Consistent marginals for the spin-1 Heisenberg chain with biquadratic exchange

Each site n ∈ ℤ has a spin Sₙ of length 1 (ħ = 1), and

H = Σₙ [Sₙ·Sₙ₊₁ + 0.5 (Sₙ·Sₙ₊₁)²].

Bound the ground-state energy per site, e, by requiring a cluster's density matrix to look translation invariant.

Gaps and percentages come from the printed, rounded numbers.

On S₁…S₅, sharing each term equally among its copies gives

K = (1/4) (S₁·S₂ + S₂·S₃ + S₃·S₄ + S₄·S₅) + (1/8) [(S₁·S₂)² + (S₂·S₃)² + (S₃·S₄)² + (S₄·S₅)²],

whose translates add up to H. The lowest sectors of K begin at −0.357 for total spin 0 (6 multiplets), −0.375334 for 1 (15) and −0.169 for 2 (15). So e ≥ −0.37534 (bounds are verified and rounded outwards). Averaged over translations, the true state has the same reduced density matrix (marginal) on S₁…S₄ and S₂…S₅, and minimizing ⟨K⟩ under that condition raises the bound to −0.36629. To see what matters, each row below requires one more operator to have the same mean on all its copies in the cluster. Each was picked for its gain and simplicity, from up to 13 tried at that step.

operator | copies' means in the previous optimal density matrix | e ≥ | part of the full gain so far
Sₙ·Sₙ₊₂ | −0.15, 0.15, −0.15 | −0.36692 | 93%
Sₙ·Sₙ₊₁ | −1.156, −1.134, −1.134, −1.156 | −0.36631 | 99.8%

The multipliers of these conditions add terms that cancel between translates. Rounded, they give the certificate

K′ = 0.22 S₁·S₂ + 0.28 S₂·S₃ + 0.28 S₃·S₄ + 0.22 S₄·S₅ + 0.125 (S₁·S₂)² + 0.125 (S₂·S₃)² + 0.125 (S₃·S₄)² + 0.125 (S₄·S₅)² − 0.03 S₁·S₃ + 0.06 S₂·S₄ − 0.03 S₃·S₅.

The lowest sectors of K′ begin at −0.365 for total spin 0, −0.366344 for 1 and −0.219 for 2. So e ≥ −0.36635. The last row's −0.36631 uses the multipliers before rounding, and the full −0.36629 uses all the conditions, in separate certificates.

Matrix-product states of bond dimension χ give e ≤ −0.333 (χ = 2), −0.343 (χ = 4), −0.3556 (χ = 8) and −0.3558 (χ = 16 to 32). The best product state found has 0.0000, so the correlation energy is about 0.3558. The table's three lower bounds impose no condition, equal means for the terms of H, and equal marginals. The gap from the third to −0.3558 is given relative to the correlation energy.

cluster | states | no condition | terms of H | marginals | gap | time
S₁S₂ | 9 | −0.5 | −0.5 | −0.5 | 41% | 0.3 s
S₁S₂S₃ | 27 | −0.5 | −0.5 | −0.5 | 41% | 0.04 s
S₁…S₄ | 81 | −0.387 | −0.386 | −0.386 | 8.5% | 0.08 s
S₁…S₅ | 243 | −0.37534 | −0.36629 | −0.36629 | 2.9% | 0.1 s
S₁…S₆ | 729 | −0.383 | −0.36629 | −0.36629 | 2.9% | 0.2 s
S₁…S₇ | 2187 | −0.369 | −0.3600 | −0.3581 | 0.65% | 3 s

Hence −0.3581 ≤ e ≤ −0.3558. The lower bound comes from the marginals on S₁…S₇, by a separate certificate that is not printed. On S₁…S₇, operators outside H close 45% of the gap left at −0.3600.

uncertified mean | optimum on 5 spins | on 7 | trial state
Sₙ·Sₙ₊₁ | −1.144 | −1.192 | −1.215
(Sₙ·Sₙ₊₁)² | 1.555 | 1.667 | 1.719
Sₙ·Sₙ₊₂ | −0.0001 | 0.115 | 0.163

The optimum has entropy 1.58 bits on S₁…S₅ but 2.14 on S₁…S₄, a drop that no translation-invariant state can have. On S₁…S₇ the drop is 0.28 bits.

With coefficient g on O = (Sₙ·Sₙ₊₁)², equal marginals within S₁…S₆ and freshly optimized trial states with χ ≤ 16 give:

g | e ≥ | e ≤ | product state | gap | ⟨O⟩ at the optimum | in the trial state
0.25 | −0.8436 | −0.8382 | −0.5000 | 1.6% | 2.203 | 2.115
0.5 | −0.36629 | −0.3558 | 0.0000 | 2.9% | 1.555 | 1.719
0.75 | −0.041 | 0.016 | 0.500 | 12% | 1.146 | 1.269
1 | 0.232 | 0.300 | 1.000 | 9.7% | 1.058 | 1.075
1.5 | 0.749 | 0.822 | 1.500 | 11% | 1.020 | 1.027